Building the Kantorovich potential of six atoms on 11 sites of a triangular lattice

A finite lattice model has six atoms, at most one per site. Along two unit vectors at 60°, the sites are A (4,0), B (2,1), C (3,1), D (4,1), E (1,2), F (2,2), G (3,2), H (0,3), J (1,3), K (0,4), L (1,4):

       A
    B C D
   E F G
  H J
   K L

The soft-core pair energy 200/(1 + r⁶/64) is rounded to w = 197, 141, 100, 31, 16, 7, 6, 3 at squared distances r² = 1, 3, 4, 7, 9, 12, 13, 16. The mean occupations are ρ = A 0.3, B 0.4, C 0.3, D 0.3, E 0.5, F 0.5, G 0.5, H 0.7, J 0.7, K 0.9, L 0.9. A plan is a mixture of configurations (lists of occupied sites) with these means, and V is the least mean repulsion of any plan. No quantum state with these occupations has less.

The pair energies are
    B   C   D   E   F   G   H   J   K   L
A 141 197 197  31 100 141   6  16   3   6
B     197 100 197 197 141 100 141  31  31
C         197 141 197 197  31 100  16  31
D              31 141 197   7  31   6  16
E                 197 100 197 197 141 100
F                     197 141 197 100 141
G                          31 141  31 100
H                             197 197 141
J                                 197 197
K                                     197

Given any potential u on the sites, call a configuration's repulsion minus its sum of u its net energy. If c is the lowest of the 462 net energies, averaging gives V ≥ c + Σ u_i ρ_i. Start from the potential of ρ less the one unit of charge nearest the site (its own first), rounded: u = A 202, B 505, C 461, D 251, E 682, F 762, G 505, H 621, J 801, K 589, L 593. The lowest is AEFJKL, with c = 1820 − 202 − 682 − 762 − 801 − 589 − 593 = −1809, so V ≥ −1809 + 3509.9 = 1700.9.

If every lowest configuration has at most k atoms in a set S, but ρ(S) > k, raising u on S by δ gains δ(ρ(S) − k), until a fuller configuration ties. Each step scans many sets for an S with a large gain. It lists the configurations that are lowest, then one that ties with them soonest and its present net energy.
1. S = HJKL has ρ = 3.2 but gets 3 from AEFJKL. BDHJKL has 4 there, at 1589 − 505 − 251 − 621 − 801 − 589 − 593 = −1771, so δ = 38. Now u = (202, 505, 461, 251, 682, 762, 505, 659, 839, 627, 631), c = −1923, V ≥ 1708.5.
2. S = DEFGHK has ρ = 3.4 but gets 3 from AEFJKL, BDHJKL. CEGHKL has 4 there, at 1651 − 461 − 682 − 505 − 659 − 627 − 631 = −1914, so δ = 9. Now u = (202, 505, 461, 260, 691, 771, 514, 668, 839, 636, 631), c = −1950, V ≥ 1712.1.
3. S = CDFGJ has ρ = 2.3 but gets 2 from AEFJKL, BDHJKL, CEGHKL. CGHJKL has 3 there, at 1804 − 461 − 514 − 668 − 839 − 636 − 631 = −1945, so δ = 5. Now u = (202, 505, 466, 265, 691, 776, 519, 668, 844, 636, 631), c = −1960, V ≥ 1713.6.
4. S = DEFGHJ has ρ = 3.2 but gets 3 from AEFJKL, BDHJKL, CEGHKL, CGHJKL. AEGHJL has 4 there, at 1601 − 202 − 691 − 519 − 668 − 844 − 631 = −1954, so δ = 6. Now u = (202, 505, 466, 271, 697, 782, 525, 674, 850, 636, 631), c = −1978, V ≥ 1714.8.
5. S = ABCDEFGHJK has ρ = 5.1 but gets 5 from AEFJKL, AEGHJL, BDHJKL, CEGHKL, CGHJKL, DEFJKL. AFGHJK has 6 there, at 1695 − 202 − 782 − 525 − 674 − 850 − 636 = −1974, so δ = 4. Now u = (206, 509, 470, 275, 701, 786, 529, 678, 854, 640, 631), c = −1998, V ≥ 1715.2.
6. S = BCEFHJ has ρ = 3.1 but gets 3 from AEFJKL, AEGHJL, AFGHJK, BDHJKL, CEGHKL, CGHJKL, DEFJKL. CDEHJL has 4 there, at 1614 − 470 − 275 − 701 − 678 − 854 − 631 = −1995, so δ = 3. Now u = (206, 512, 473, 275, 704, 789, 529, 681, 857, 640, 631), c = −2007, V ≥ 1715.5.
7. S = BCF has ρ = 1.2 but gets at most 1 from AEFJKL, AEGHJL, AFGHJK, BDHJKL, CDEHJL, CEGHKL, CGHJKL, DEFJKL. BFGHKL has 2 there, at 1776 − 512 − 789 − 529 − 681 − 640 − 631 = −2006, so δ = 1. Now u = (206, 513, 474, 275, 704, 790, 529, 681, 857, 640, 631), c = −2008, V ≥ 1715.7.
8. S = BEGJ has ρ = 2.1 but gets 2 from AEFJKL, AFGHJK, BDHJKL, BFGHKL, CDEHJL, CEGHKL, CGHJKL, DEFJKL. AEGHJL has 3 there, at 1601 − 206 − 704 − 529 − 681 − 857 − 631 = −2007, so δ = 1. Now u = (206, 514, 474, 275, 705, 790, 530, 681, 858, 640, 631), c = −2010, V ≥ 1715.8.

The lowest configurations can now be mixed into ρ, and such a plan attains the bound:
probability | configuration | repulsion | sum of u
0.2 | AEFJKL | 1820 | 3830
0.2 | BFGHKL | 1776 | 3786
0.1 | AFGHJK | 1695 | 3705
0.1 | BDEJKL | 1613 | 3623
0.1 | BDHJKL | 1589 | 3599
0.1 | CDEHJL | 1614 | 3624
0.1 | CEGHKL | 1651 | 3661
0.1 | CGHJKL | 1804 | 3814
Hence V = 0.2·1820 + 0.2·1776 + 0.1·1695 + 0.1·1613 + 0.1·1589 + 0.1·1614 + 0.1·1651 + 0.1·1804 = 1715.8, which is 257.33 below the mean field, Σ_{i<j} w_ij ρ_i ρ_j = 1973.13. Relative to that 257.33, the gap was 5.8% initially, 1.4% after step 2, 0.39% after step 4, 0.12% after step 6 and 0.039% after step 7.

Other starting points would have given:
trial potential | u, rounded | lowest | V ≥ | gap
zero | 0, 0, 0, 0, 0, 0, 0, 0, 0, 0, 0 | ABDHKL | 1179 | 209%
the Hartree potential Σ_{j≠i} w_ij ρ_j | 334, 623, 599, 389, 781, 861, 604, 680, 861, 609, 613 | CDEHJL | 1638.3 | 30%
the Fermi–Amaldi potential, 5/6 of Σ_{j≠i} w_ij ρ_j | 278, 520, 499, 324, 651, 717, 503, 567, 717, 508, 511 | ADEHJL | 1611.7 | 40%